Six quantum particles joined as a network of 9 bonds: bounds from springs

Six distinguishable particles of mass 1 move in the three-dimensional continuum at zero total momentum. They are bonded along 12, 13, 16, 23, 24, 25, 26, 45, 56, and H = Σpᵢ²/2mᵢ + Σ_bonds v(r), with ħ = 1. Bound the ground-state energy E for v = ln r and v = r.

Bounds are rounded outwards (lower ones down, upper ones up), and the constants in their formulas in the safe direction. Percentages come from the printed numbers.

If the kinetic energy is at least Σap², with each p conjugate to its bond, then E is at least the sum of the lowest levels e(a) of ap² + v. The naive split divides each particle's 1/2m equally among its bonds. Any springs kr²/2 on the bonds give a split that wastes nothing: if their ground state has ⟨r²⟩ = (3/2)D on a bond, then a = kD²/2 and p = Σₗ⟨rₗ·r⟩pₗ/⟨r²⟩ (optimized Hall–Post). In the tables D, a and e are rounded down in turn, and sums count each bond of a row. For k = 1 the normal modes' z = ω² solve (z − 6)(z² − 5z + 5)(z² − 7z + 11) = 0, and are 1.38, 2.38, 3.62, 4.62, 6, so Σω = ΣD ≈ 9.219.
bonds | naive a | D | a
12, 25 | 1/6 + 1/10 = 4/15 | 0.94424 | 0.44579
13, 45 | 1/6 + 1/4 = 5/12 | 1.09952 | 0.60447
16, 56 | 1/6 + 1/6 = 1/3 | 1.04065 | 0.54147
23, 24 | 1/10 + 1/4 = 7/20 | 1.05772 | 0.55938
26 | 1/10 + 1/6 = 4/15 | 0.93520 | 0.43729

For v = ln r, scaling gives e(a) ≥ 1.04433 + (ln a)/2. The best springs obey k ∝ 1/D, solved by iteration (0.05 s) and rounded.
bond | naive e | e at k = 1 | tuned k | D | a | e
12 (×2) | 0.3834 | 0.64037 | 0.98 | 0.98298 | 0.47346 | 0.67048
13 (×2) | 0.6065 | 0.79262 | 0.8 | 1.20424 | 0.58007 | 0.77202
16 (×2) | 0.4950 | 0.73759 | 0.88 | 1.09402 | 0.52662 | 0.72369
23 (×2) | 0.5194 | 0.75386 | 0.84 | 1.14591 | 0.55150 | 0.74677
26 | 0.3834 | 0.63075 | 1 | 0.96233 | 0.46303 | 0.65934
Summing over bonds gives E ≥ 4.3920 (naive), 6.47963 (k = 1) and 6.48526 (tuned k). Parabolas α + 0.479 kr²/2 that touch v lie above it, so envelope theory gives Σα + (3/2)Σω ≤ −0.6422 + 12.9996 × √0.479, and E ≤ 8.3549. A Gaussian with variances sD has ⟨H⟩ ≤ 3.2499/s + 4.5 ln s + 3.6590, so E ≤ 6.6945 at s = 0.722. Write it as exp(−ρ²/4s). Any function of this hyperradius ρ sees at most −0.86664∇² + 9 ln ρ − 8.2205 in 15 dimensions, the operator that reproduces those terms, so E ≤ 6.6451. A sum of 50 Gaussians reaches 6.5715 (12 s).
Thus 6.48526 ≤ E ≤ 6.5715. Relative to ⟨T⟩ = 4.5, the three splits fall short by 48%, 2.0% and 1.9%, and the envelope misses by 40%. Tuning the springs closes 6% of the gap left at k = 1.

For v = r, scaling gives e(a) ≥ 2.3381 a^(1/3). The best springs obey k ∝ 1/√D, solved by iteration (0.05 s) and rounded.
bond | naive e | e at k = 1 | tuned k | D | a | e
12 (×2) | 1.504 | 1.78610 | 0.99 | 0.96166 | 0.45777 | 1.80196
13 (×2) | 1.746 | 1.97691 | 0.91 | 1.14299 | 0.59442 | 1.96589
16 (×2) | 1.621 | 1.90570 | 0.94 | 1.06579 | 0.53387 | 1.89674
23 (×2) | 1.647 | 1.92648 | 0.93 | 1.09388 | 0.55640 | 1.92305
26 | 1.504 | 1.77467 | 1 | 0.94797 | 0.44932 | 1.79080
Summing over bonds gives E ≥ 14.540 (naive), 16.96505 (k = 1) and 16.96608 (tuned k). Parabolas α + 0.793 kr²/2 that touch v lie above it, so envelope theory gives Σα + (3/2)Σω ≤ 5.988 + 13.456 × √0.793, and E ≤ 17.971. A Gaussian with variances sD has ⟨H⟩ ≤ 3.3640/s + 14.729 √s, so E ≤ 17.016 at s = 0.593. Functions of its hyperradius see at most −0.89707∇² + 3.8669 ρ in 15 dimensions, so E ≤ 17.003. A sum of 50 Gaussians reaches 16.985 (14 s).
Thus 16.96608 ≤ E ≤ 16.985. Relative to the best upper bound, the three splits fall short by 14%, 0.12% and 0.11%, and the envelope misses by 5.8%. Tuning the springs closes 5% of the gap left at k = 1.